From density inequalities to an energy bound: Pm⁴⁶⁺

Pm⁴⁶⁺ (phosphorus-like promethium) has 15 electrons and a fixed nucleus, with H = Σᵢ(−½∇ᵢ² − 61/rᵢ) + W (continuum, nonrelativistic, atomic units), where W sums 1/rᵢⱼ over 105 pairs. A state with density ρ has kinetic energy T ≥ K∫ρ^(5/3) with K = 2.235 (Lieb–Thirring, with Frank, Hundertmark, Jex and Nam's constant), and ⟨W⟩ ≥ D(ρ) − C∫ρ^(4/3) with C = 1.68 (Lieb–Oxford), where D is the Hartree energy. Use them to bound Pm⁴⁶⁺'s lowest energy E.

Bounds are rounded outwards (lower ones down, upper ones up). Gaps and percentages come from the printed numbers.

The Hartree–Fock determinant [Ne] 3s² 3p³ ⁴S° gives E ≤ −7660. It has T = 7660 against K∫ρ^(5/3) = 5547, and a repulsion 119 below its Hartree energy against the allowance C∫ρ^(4/3) = 251 (ρ spherically averaged). So Lieb–Thirring gives away 2113, or 28% of T, and Lieb–Oxford 132.

Without W, Lieb–Thirring gives E ≥ −1.471 × 61² × 15^(1/3) ≥ −13500, where the exact shells give −61²(2/2 + 8/8 + 5/18) ≥ −8476. To keep W, use D(ρ) ≥ ∫Vρ − D(σ), which drops D(ρ − σ) ≥ 0. Here σ is a sum of Gaussians of charges q and radii a, with the potential V = Σq erf(r/a)/r. Then E ≥ 15μ − D(σ) + ∫min[Kρ^(5/3) − Cρ^(4/3) − (61/r − V + μ)ρ], minimized over ρ at each point. With (q, a) = (0.15, 0.0024), (0.95, 0.012), (3.5, 0.036), (10.4, 0.095) and μ = −200, E ≥ −12519. That is still 4043 below the bare shells.

Instead, apply Lieb–Thirring only to a share ε of T, just to tame the concave term, and keep the rest exact. As f(ρ) = εKρ^(5/3) − Cρ^(4/3) ≥ −C²ρ/(4εK), that costs about εT + 15C²/(4εK) = 7660ε + 4.74/ε, which suggests ε ≈ 0.025. The full bound is best at ε = 0.024, which leaves 15 electrons in h = −0.488∇² − 61/r + V − C²/(0.096K), a shift of about 13.2. Then (q, a) = (1.4, 0.015), (6.8, 0.064), (6.9, 0.19) gives D(σ) ≤ 925.02 (the unrounded sum of self-energies near 52.1, 288, 100 and cross terms near 163, 57.2, 264) and, per electron, the lower bounds 1s² −1702.79, 2s² −364.19, 2p⁶ −351.87, 3s² −153.56, 3p³ −149.15, so E ≥ −6999.75 − 925.02 ≥ −7925.

A better line under f is a tangent to its convex envelope g, taken at the local value of σ: f(ρ) ≥ g(σ) + g′(σ)(ρ − σ). For ε = 0.032, g = f above ρ = (C/(2εK))³ = 1620, where the determinant has about 4.7 electrons. Now h = −0.484∇² − 61/r + V + g′(σ), with (q, a) = (0.16, 0.0073), (1.3, 0.017), (6.8, 0.065), (6.8, 0.19). The tables give its terms at a few radii (adding V's parts as rounded), and then its filled levels beside the unscreened ones.

r | σ | V | g′(σ)
0.01 | 49500 | 15 + 77 + 117 + 40 = 249 | 78.5
0.02 | 16200 | 8 + 59 + 114 + 40 = 221 | 19.6
0.05 | 2640 | 3 + 26 + 98 + 39 = 166 | −8.19
0.1 | 552 | 2 + 13 + 66 + 37 = 118 | −9.87
0.2 | 59.1 | 0.8 + 6.5 + 34.0 + 29.4 = 70.7 | −9.87
0.5 | 0.175 | 0.3 + 2.6 + 13.6 + 13.6 = 30.1 | −9.87

subshell | electrons | −61²/(1.936n²) | determinant's orbital energy | level ≥
1s | 2 | −1922 | −1692 | −1677.05
2s | 2 | −481 | −358 | −361.08
2p | 6 | −481 | −346 | −350.83
3s | 2 | −214 | −143 | −150.86
3p | 3 | −214 | −139 | −146.94

With D(σ) ≤ 920.45 (the unrounded sum of self-energies near 1.40, 39.7, 284, 97.1 and cross terms near 12.7, 18.8, 6.46, 148, 52.3, 260) and ∫[σg′(σ) − g(σ)] ≤ 50.69, E ≥ −6923.78 − 920.45 − 50.69 ≥ −7895. Other shares, with σ refitted, give:

ε | constant shift: E ≥ | tangent: E ≥ | gain
0.008 | −8195 | −8195 | none
0.02 | −7933 | −7921 | 12
0.06 | −8103 | −7933 | 170
0.1 | −8428 | −8019 | 409

Evaluating each step in the determinant splits the gap (uncertified):

step | constant, ε = 0.024 | tangent, ε = 0.032
Lieb–Oxford | 132.0 | 132.0
Lieb–Thirring on εT | 50.7 | 67.6
replacing f by a line | 79.4 | 33.1
D(ρ − σ) | 0.4 | 0.2
the rest (orbital relaxation, mesh and rounding) | 2.5 | 2.1

The pointwise, constant and tangent bounds miss the determinant by 63%, 3.5% and 3.1% of its energy. In the last, Lieb–Oxford causes 56% of the gap. The bound −7895 closes 71% of the bare shells' gap. Onsager's smearing, which needs no share of T, gives the best bound, E ≥ −7765. The pointwise, constant and tangent bounds took 1, 1 and 4 seconds, but the constant one started from the σ of Onsager's bound, which took 2.